Temple and Schur bounds for Cu₆ as a closed ladder of 3 rungs with crossed diagonals

All 6 sites are Cu²⁺ (s = 1/2). H = Σ J Sᵢ·Sⱼ over 15 bonds (model values, cm⁻¹):
J = 60 on 1–4, 2–5, 3–6
J = 50 on 1–2
J = 40 on 1–3, 1–5, 1–6, 2–3, 2–6, 3–4, 4–5, 4–6, 5–6
J = 35 on 2–4, 3–5
Bound E(S), the lowest energy of total spin S, and find the ground state's spin.

Bounds are rounded outwards (lower ones down, upper ones up), and the squared elements w and the terms of Schur's sum are rounded up. Errors and differences come from the printed numbers.

With S(…) summing spins, H is H₀ = 60 S₁·S₄ + 60 S₃·S₆ + 40 S(1,4)·S(3,6) + 60 S₂·S₅ + 40 S(1,3,4,6)·S(2,5) plus V = 10 S₁·S₂ − 5 S₂·S₄ − 5 S₃·S₅. If S(1,4), S(3,6), S(1,3,4,6) and S(2,5) have spins a, b, c and d, H₀ has Kambe's levels ε = 10 a(a+1) + 10 b(b+1) + 10 d(d+1) + 20 S(S+1) − 135. Piece by piece,
  10 S₁·S₂ ≥ −10×(1/2)×(1/2 + 1) = −7.5
  −5 S₂·S₄ ≥ −5×(1/2)×(1/2) = −1.25
  −5 S₃·S₅ ≥ −5×(1/2)×(1/2) = −1.25
So V ≥ −7.5 − 1.25 − 1.25 = −10.

By Weyl, a sector's nth level is at least its nth ε − 10; ρ is this bound for n = 2. Its first Kambe state has ⟨H⟩ = η ≥ E, where each bond of V adds J × projection factors × the dot product of the groups it joins. V's squared elements w to other states follow from 6j symbols, and only nonzero ones are listed. Temple gives E ≥ η − Σw/(ρ − η) if η < ρ. The Schur complement gives E ≥ L if L < ρ and Σ w/(ε − 10 − L) ≤ η − L.

S = 0, 5 multiplets: (a, b, c, d) = (0, 0, 0, 0) at ε = −135, (1, 1, 0, 0) at −95, (0, 1, 1, 1) at −95, (1, 0, 1, 1) at −95, …
  η = −135 + 0 + 0 + 0 = −135, and ρ = −105.
  To (0, 1, 1, 1) at −95: w = 5²×3/16 = 4.6875
  To (1, 0, 1, 1) at −95: w = (10 + 5)²×3/16 < 42.188
  Temple: E ≥ −135 − 46.8755/30 ≥ −136.57.
  Schur: L = −136.49 works, as 4.6875/31.49 + 42.188/31.49 ≤ 0.1489 + 1.3398 = 1.4887 ≤ 1.49.

S = 1, 9 multiplets: (a, b, c, d) = (0, 0, 0, 1) at ε = −75, (0, 1, 1, 0) at −75, (1, 0, 1, 0) at −75, (0, 1, 1, 1) at −55, …
  η = −75 + 0 + 0 + 0 = −75. The lowest ε is degenerate, so Weyl's E ≥ −85 stands.

Diagonalization certifies −136.2063 ≤ E(0) ≤ −136.2062. Errors from that upper end, relative to η − E ≈ −135 + 136.2062 = 1.2062, with Schur and Ritz keeping the lowest Kambe states exactly:
  Weyl: ≥ −145 (729%)
  Temple: ≥ −136.57 (30%)
  1 state: ≥ −136.49 (24%), ≤ −135 (100%)
  4 states: ≥ −136.2073 (0.091%), ≤ −136.2011 (0.42%)
Second-order perturbation theory, −135 − 4.6875/40 − 42.188/40 ≈ −136.172, is too high by 2.8% of η − E.

For other spins Weyl gives E(2) ≥ 15 from (0, 1, 1, 1), E(3) ≥ 155 from (1, 1, 2, 1). So S = 0 is lowest, by between −85 + 136.2062 = 51.2062 and −75 + 136.2063 = 61.2063 cm⁻¹.